Is there a gap in a qubit chain with the move 101 ↔ 110?

Each site of an infinite chain has the states |0⟩, |1⟩, and H = Σhᵢ, where hᵢ acts on 3 consecutive sites as P₁ + P₂, with orthogonal projectors on
P₁: |101⟩ − |110⟩
P₂: |010⟩
Bound Δ, the infimum of the positive spectrum over all finite defects and domain walls between zero-energy states.

All bounds are rounded outwards (lower ones down, upper ones up).

The moves conserve the count N(1). Up to period 3, the repeating patterns on which no term acts are 0 and 1.

On 4 sites, h₁+h₂ splits the strings on which it acts into connected classes:
0010 (and 1 more with this spectrum): 1
0101 0110 (and 1 more with this spectrum): [[3,−1], [−1,1]]/2, characteristic polynomial 2x² − 4x + 1, eigenvalues (2 − √2)/2, (2 + √2)/2
1011 1101 1110: [[1,−1,0], [−1,2,−1], [0,−1,1]]/2, eigenvalues 0, 1/2, 3/2

On 5 sites, h₁+h₂+h₃ has these classes:
00010 (and 4 more with this spectrum): 1
00101 00110 (and 1 more with this spectrum): [[3,−1], [−1,1]]/2, characteristic polynomial 2x² − 4x + 1, eigenvalues (2 − √2)/2, (2 + √2)/2
01010 01100: [[5,−1], [−1,1]]/2, characteristic polynomial x² − 3x + 1, eigenvalues (3 − √5)/2, (3 + √5)/2
01011 01101 01110: [[3,−1,0], [−1,2,−1], [0,−1,1]]/2, characteristic polynomial (x − 1)(4x² − 8x + 1), eigenvalues (2 − √3)/2, 1, (2 + √3)/2
10101 10110 11001 11010 11100: [[4,−1,−1,0,0], [−1,2,0,−1,0], [−1,0,1,0,0], [0,−1,0,4,−1], [0,0,0,−1,1]]/2, characteristic polynomial (4x² − 10x + 3)(4x³ − 14x² + 11x − 2), eigenvalues 0.264, (5 − √13)/4, 0.769, (5 + √13)/4, …
10111 11011 11101 11110: [[1,−1,0,0], [−1,2,−1,0], [0,−1,2,−1], [0,0,−1,1]]/2, characteristic polynomial x(x − 1)(2x² − 4x + 1), eigenvalues 0, (2 − √2)/2, 1, (2 + √2)/2

Lower bounds. Let εₘ be the least nonzero level of m consecutive terms with open ends. Terms more than 2 apart commute, so their products are ≥ 0, and ‖h‖ ≤ 1. Squaring the block and adding its translates, as Knabe did, then gives Δ ≥ (mεₘ − 2²)/(m − 2), which no length below makes positive. A semidefinite program also looks for a γ for which H² − γH splits into positive m-term pieces and positive distant products, so Δ ≥ γ.
m | largest matrix | εₘ ≥ | in the class of | unknowns in the program | γ | seconds
3 | 5 | 0.1339 | 01011 | 11 | none | 0.03
4 | 9 | 0.0761 | 010111 | 41 | none | 0.05
5 | 14 | 0.0489 | 0101111 | 129 | none | 0.08
6 | 28 | 0.0340 | 01011111 | 406 | none | 0.2
7 | 48 | 0.0250 | 010111111 | – | not run | 0.08
8 | 90 | 0.0192 | 0101111111 | – | not run | 0.1
9 | 165 | 0.0151 | 01011111111 | – | not run | 0.2

Upper bounds. H maps a finite defect in such patterns only to other shapes and positions of it, and any positive level among these is at least Δ (z is the Bloch phase per step, tried at ±1). A search of hundreds of defects for low levels gave these examples:
- …000 1 000… cannot move. On it H = 1.
- …000 11 000… and …000 101 000… form a closed class, which stays in place. On it 2H = [[1,−1], [−1,5]]. Here the lowest level is (3 − √5)/2 ≤ 0.3820.
- …111 0 111… only hops, in steps of 1. On it 2H = 2 − z − z⁻¹. Its rank is 0 at z = 1 but 1 at z = −1. So a band rises continuously from zero, as about 0.50 times the squared change in wave number.

Hence Δ = 0, and no block of any length could give a positive bound.